Delsarte–Yudin bounds for 140 axes on ℝP⁷ with the Yukawa repulsion exp(−2r)/r

N = 140 undirected axes in ℝ⁸ act as classical particles. Two at an angle θ have the distance r = sin θ. The energy E sums exp(−2r)/r over all 9730 pairs, and E₀ is its minimum.

Bounds are rounded outwards (lower ones down, upper ones up). Gaps come from the printed bounds, and shares of the gap are rounded so that they add up.

Write exp(−2r)/r as f(t), with t = cos²θ. The zonal polynomials of ℝP⁷ are P₁ = (8t − 1)/7, P₂ = (40t² − 20t + 1)/21, P₃ = (896t³ − 840t² + 180t − 5)/231, P₄ = (3840t⁴ − 5376t³ + 2240t² − 280t + 5)/429, … By the addition theorem, each structure factor S_k = 1 + (1/70) Σ_pairs P_k(t) is a sum of squares. For h = Σ c_k P_k,
E = 9800 c₀ − 70 h(1) + Σ_pairs (f − h) + 70 Σ_(k≥1) c_k S_k,
so E₀ ≥ 9800 c₀ − 70 h(1) if h ≤ f and c₁, c₂, … ≥ 0.

Where should h touch f? The uniform moments are ⟨t^j⟩ = 1/8, 3/80, 1/64, 1/128, … If S₁ to S_m vanished, a particle's 139 partners would have Σ t^j = 140⟨t^j⟩ − 1 = 33/2, 17/4, 19/16, 3/32, … up to j = m. Rule m, the Gauss or Radau quadrature for these sums, puts w partners at each root t of a polynomial. As f's derivatives are nonnegative, its Hermite interpolant there is an h ≤ f. Each has c_k ≥ 0, and proves E₀ ≥ 70 Σ w f. The last column is the rule's own 1 + Σ w P_(m+1)(t), which no real configuration can make negative. All entries are calculated from the unrounded t and w.
m | polynomial | t (w) | f(t) | lower bound | S_(m+1)
1 | 278t − 33 | 0.119 (139) | 0.1629 | 1585.4 | −4.4
2 | t(66t − 17) | 0 (74.94), 0.258 (64.06) | 0.1353, 0.2071 | 1638.79 | −0.36
3 | 208t² − 62t + 1 | 0.017 (85.48), 0.281 (53.52) | 0.1389, 0.2163 | 1641.39 | 2.1
At m = 4, the rule has a root outside (0, 1). Rule 3 has S₅ = 0.65, S₆ = 0.70, S₇ = 1.4, S₈ = 0.76, S₉ = 1.0, and nothing negative up to k = 16, so by duality those degrees add nothing.

For an explicit h of degree 3, round the nodes to 0.02, 0.02, 0.28, 0.28 (doubled where h is tangent). Calculated unrounded and shown to 6 decimals, f's divided differences are
order 0: 0.139485, 0.139485, 0.215929, 0.215929
order 1: 0.212067, 0.294016, 0.404426
order 2: 0.315189, 0.424653
order 3: 0.421015
h = 0.139485 + 0.212067(t − 0.02) + 0.315189(t − 0.02)² + 0.421015(t − 0.02)²(t − 0.28)
= 0.135323 + 0.204343t + 0.180464t² + 0.421015t³
= 0.174211 + 0.356429 P₁ + 0.301962 P₂ + 0.108543 P₃.
Here f − h = (t − 0.02)²(t − 0.28)² f⁽⁴⁾(ξ)/24 ≥ 0, h(1) = 0.941145 and E₀ ≥ 1641.3.

The best of 376 numerical descents has, numerically, 28 kinds of site, with t from 0 to 0.486. Its verified energy gives 1641.39 ≤ E₀ ≤ 1642.45. Random positions average 1716.87, so the correlation energy (the amount that the upper bound saves) is 74.42. Relative to the correlation energy, the gap is 77% at degree 1, 4.9% at 2 and 1.4% at 3.

Of the remaining gap of 1.06, Σ (f − h) supplies 56.5% (all shares are uncertified, and from unrounded values). Here the trial's pairs are assigned to the relaxed optimum's nearest shell in t:
r | partners, relaxed | partners, trial | share of gap
0.848 | 53.5 | 55.1 | 45.7%
0.991 | 85.5 | 83.9 | 10.8%
The S_k supply 43.5%. Forbidding P_k at degree 3 adds the last column to the relative gap. A 0 means zero within the solvers' tolerance.
k | c_k | relaxed S_k | trial S_k | share of gap | loss
1 | 0.356 | 0 | 0.00021 | 0.5% | 381%
2 | 0.302 | 0 | 0.0037 | 7.5% | 75%
3 | 0.108 | 0 | 0.049 | 35.5% | 3.5%

No slack term can exceed the gap, so a ground state has every r ≥ 0.29 (by interval bounds on the last f − h; the trial's least is 0.717) and S₁ ≤ 1.06/(70c₁) ≤ 0.043.